Torsional levels of 3-methylanisole

Let φ be the C(on the substituted side)–C–O–C dihedral angle of 3-methylanisole (SMILES COc1cccc(C)c1). In cm⁻¹, on 2π-periodic functions,

H = −(d/dφ)F(d/dφ) + V, F = 1.05 + 0.07 cos φ + 0.11 cos 2φ,
V = 635 + 18 cos φ − 504 cos 2φ + 6 cos 3φ − 105 cos 4φ + 2 cos 5φ.

V was fitted to MP2/def2-TZVP energies along a relaxed scan (rms error 10 cm⁻¹), and F to the inverse reduced moment of inertia; the rounded numbers define H. Let E₀ < E₁ < … be the levels whose states are even in φ. Bound the ground level E₀ and the spacings above it, and find what they prove about the shape of 3-methylanisole. All claims are about this model, not about experiment.

Bounds, including derived ones, the tabulated min U and any figure marked "at least", are rounded outwards (lower ones down, upper ones up). Percentages come from the printed numbers.

Between 0° and 180°, V peaks at 88° (1034.1). The well at 0° has V = 52.000 and V″ = 3574.00, so its harmonic quantum is √(2·1.23000·3574.00) = 93.766 and its harmonic ground level 98.883. The well at 180° has V = 0.000 and V″ = 3818.00, so its harmonic quantum is √(2·1.09000·3818.00) = 91.232 and its harmonic ground level 45.616.

For any S(φ), Barta's inequality with exp S gives E₀ ≥ min U, where U = V − (FS′)′ − FS′². A cosine series S makes U a polynomial in cos φ, whose minimum is checked by Sturm's theorem.

S = −22.4 cos φ gives U ≈ 385.4 − 13.1 cos φ − 269.7 cos 2φ + 11.1 cos 3φ − 91.2 cos 4φ + 2.0 cos 5φ, with the minima 24.4 at 0°, 562 at 84° and 24.4 at 180°.

S = −23.49 cos φ + 4.401 cos 2φ gives a U with the minima 44.7602 at 0° and 44.7567 at 174°.

S = −25.37561 cos φ + 4.410629 cos 2φ + 0.210799 cos 3φ gives a U with the minima 44.821839 at 0°, 44.821829 at 169° and 44.821819 at 180°.

cosines in S | best min U found | distance to the upper bound 44.822473, relative to the zero-point energy 44.8 | time
1 | 24.4 | 46% | 60 ms
2 | 44.756 | 0.15% | 100 ms
3 | 44.82181 | 0.0015% | 200 ms

Excited levels need another argument. Keep cos mφ for m ≤ M. Within the omitted waves H ≥ 0.93m², and only the first 5 of them couple back, so a finite matrix bounds every level from below. That floor passes E₁ only from m ≈ √(97.98/0.93) = 10.3. The upper ends are Ritz values, and the results after this table use M = 36. Rows that would repeat the one above are left out.

M | E₀ | E₁ | time
6 | [−100, 84] | [−71, 135] | 8 ms
12 | [9, 48] | [49, 100] | 10 ms
18 | [44.73, 44.86] | [97.923, 97.994] | 20 ms
24 | [44.82234, 44.82259] | [97.977921, 97.977991] | 20 ms
30 | [44.822472, 44.822473] | [97.977962, 97.977963] | 30 ms

In this table Barta's bound with 3 cosines is passed at M = 24. The lowest harmonic level, 45.616, is too high by at least 0.79.

With E₁ in [97.977962, 97.977963], the spacing E₁ − E₀ is 53.155 to 53.156. The same truncation works in the other sector, where the bounds are subtracted before rounding. Among sin mφ, the lowest level is 88.395 to 88.396 above E₀. E₀ is about 989.3 below the lowest peak, at 88°.

Which levels belong to the well at 0°? A Ritz vector's residual, over the certified distance to the neighbouring levels, bounds the error in any probability (Davis–Kahan), here by 4×10⁻⁶. The weights from 0° to 88°, with its symmetric images, are:

level | energy | weight
E₀ | [44.822472, 44.822473] | ≤ 0.001
E₁ | [97.977962, 97.977963] | ≥ 0.999

So E₁ is the first of these levels to lie mostly in that range, and it is below the well's rim, 1034.1. That conformer of 3-methylanisole is 53.155 to 53.156 cm⁻¹ above the ground level. Against the well at 180°, the minima alone would say 52.00, and the harmonic levels 53.27.

Gaps and ratios use the printed bounds unless stated. Intermediate decimals and uncertified values are each rounded from full precision.